Eight strictly correlated electrons in a Gaussian dot

In the continuous plane, eight electrons have a density ρ ∝ exp(−r²). Pairs at distance d repel with w = 1/d − 1/√(d² + 4). V is the least mean repulsion of any plan, a joint distribution of the 8 positions with density ρ.

Bounds on V are rounded outwards (lower ones down, upper ones up), and percentages come from the printed numbers unless stated otherwise.

A first bound uses only ∫r²ρ = 8·1 = 8. As Σ_{i<j} d² = 8Σ|r_i|² − |Σr_i|², the mean d² of the 28 pairs is at most (2/7)·8 ≈ 2.29, and since w is falling and convex in d², V is at least 28 times w at that d²: V ≥ 7.3.

Upper bounds. The mean number N(r) within r is 1, 2, … at r = 0.365, 0.536, 0.686, 0.833, 0.990, 1.18, 1.44. Cut ρ into 1600 thin annuli of equal weight, deal them into 200 equally likely configurations, optimize each one's angles and rotate it at random. Placing electrons at N(r) = t, 1 + t, 2 + t, … for 0 < t < 1 gives V ≤ 12.4201, the zigzag t, 2 − t, 2 + t, 4 − t, 4 + t, … gives 12.3033, and annealing the deal gives 12.2690 (6 s).

Lower bounds. Suppose w ≥ g = u(r) + u(r′) + Σ_{l≤L} K_l(r, r′) cos lθ at all radii and mutual angles θ, where each kernel K_l is positive semidefinite. Summed over all pairs and self-pairs, its term is a sum of squared multipole moments, which average at least those of ρ (zero for l > 0). So V ≥ 7∫ρu + ½∬ρρK₀ − ½Σ∫ρK_l(r, r). A semidefinite program finds g in 18 radial splines, and interval arithmetic checks it everywhere, lowering it slightly where needed. Gaps to the best plan are relative to its repulsion:
L | unknowns | V ≥ | gap | time | g at r = r′ = 0.83
0 | 171 | 7.4793 | 39% | 6 s | 0.218
1 | 342 | 10.8438 | 12% | 9 s | 0.411 + 0.271 cos θ
2 | 513 | 11.9247 | 2.8% | 9 s | 0.540 + 0.453 cos θ + 0.131 cos 2θ
3 | 684 | 12.2155 | 0.44% | 7 s | 0.615 + 0.564 cos θ + 0.211 cos 2θ + 0.055 cos 3θ
4 | 855 | 12.2420 | 0.22% | 10 s | 0.646 + 0.610 cos θ + 0.247 cos 2θ + 0.080 cos 3θ + 0.016 cos 4θ
6 | 1197 | 12.2425 | 0.22% | 16 s | 0.645 + 0.610 cos θ + 0.247 cos 2θ + 0.080 cos 3θ + 0.016 cos 4θ
Terms of g under 0.0005 in size are left out.

So 12.2425 ≤ V ≤ 12.2690. What follows is uncertified. In the best plan, multipole fluctuations account for 7% of the unrounded gap (l = 0), 16% (l = 1), 8% (l = 2) and 5% (l = 3). The rest is any other l, w − g on the plan's pairs, and discretization.

The bound's derivative approximates the Kantorovich potential v = δV/δρ; a trap −v would balance the repulsion. The last three columns are averages over the best plan, for an electron at r and for the count within r:
r | N(r) | ρ | v − v(1.9) | outward force | distance to nearest neighbour | count's variance
0.16 | 0.20 | 2.5 | 4.82 | 1.3 | 0.70 | 0.16
0.28 | 0.60 | 2.4 | 4.60 | 2.3 | 0.70 | 0.24
0.43 | 1.35 | 2.1 | 4.18 | 3.3 | 0.70 | 0.23
0.55 | 2.09 | 1.9 | 3.76 | 3.7 | 0.71 | 0.47
0.67 | 2.89 | 1.6 | 3.29 | 3.9 | 0.73 | 0.12
0.78 | 3.65 | 1.4 | 2.85 | 3.9 | 0.77 | 0.24
0.89 | 4.38 | 1.2 | 2.43 | 3.8 | 0.79 | 0.48
1 | 5.06 | 0.94 | 2.03 | 3.6 | 0.82 | 0.77
1.2 | 6.10 | 0.60 | 1.39 | 2.9 | 0.90 | 0.09
1.3 | 6.52 | 0.47 | 1.11 | 2.6 | 0.95 | 0.30
1.6 | 7.38 | 0.20 | 0.455 | 1.8 | 1.2 | 0.49
1.9 | 7.78 | 0.069 | 0 | 1.2 | 1.4 | 0.17

How closely the rounded series for g follow w at r = r′ = 0.83 (rounded and not yet lowered, they can slightly exceed it):
θ | w | L = 1 | L = 2 | L = 4 | L = 6
15° | 4.118 | 0.673 | 1.091 | 1.514 | 1.513
30° | 1.839 | 0.646 | 0.998 | 1.290 | 1.289
45° | 1.098 | 0.603 | 0.860 | 1.005 | 1.004
60° | 0.743 | 0.547 | 0.701 | 0.740 | 0.739
75° | 0.543 | 0.481 | 0.544 | 0.541 | 0.540
90° | 0.421 | 0.411 | 0.409 | 0.415 | 0.414
105° | 0.342 | 0.341 | 0.309 | 0.339 | 0.338
120° | 0.290 | 0.276 | 0.248 | 0.290 | 0.289
150° | 0.234 | 0.176 | 0.213 | 0.233 | 0.232
180° | 0.218 | 0.140 | 0.218 | 0.219 | 0.218

Each program's dual is a relaxed pair distribution. In any plan 8 + 2⟨Σ_{i<j} cos lθ⟩ is a mean square, but these distributions need to keep it nonnegative only for l ≤ L:
l | L = 1 | L = 2 | L = 4 | L = 6 | plan
1 | 0.6 | 0.03 | 0.1 | 0.1 | 0.1
2 | −42 | 2.0 | 1.1 | 1.3 | 1.3
3 | 28 | −30 | 3 | 4 | 2.6
4 | 46 | 33 | 1.1 | 0.9 | 0.7
5 | −20 | 4 | 11 | 12 | 10
6 | −14 | 26 | 20 | 24 | 15

Some of the plan's configurations, as radii and angles from the outermost, with their repulsion before rounding:
2.0 at 0°, 1.6 at 84°, 0.88 at 256°, 0.87 at 189°, 0.74 at 323°, 0.64 at 123°, 0.60 at 39°, 0.11 at 238°: repulsion 11.8
1.8 at 0°, 1.4 at 76°, 0.97 at 249°, 0.92 at 181°, 0.75 at 314°, 0.60 at 118°, 0.52 at 30°, 0.20 at 232°: repulsion 12.2
1.8 at 0°, 1.3 at 76°, 1.1 at 239°, 0.91 at 171°, 0.82 at 307°, 0.53 at 18°, 0.49 at 111°, 0.25 at 239°: repulsion 12.2
1.6 at 0°, 1.2 at 72°, 1.2 at 238°, 0.96 at 169°, 0.81 at 303°, 0.49 at 113°, 0.46 at 15°, 0.30 at 232°: repulsion 12.4
1.3 at 0°, 1.2 at 115°, 1.1 at 290°, 1.1 at 185°, 0.73 at 57°, 0.58 at 238°, 0.36 at 336°, 0.35 at 139°: repulsion 12.7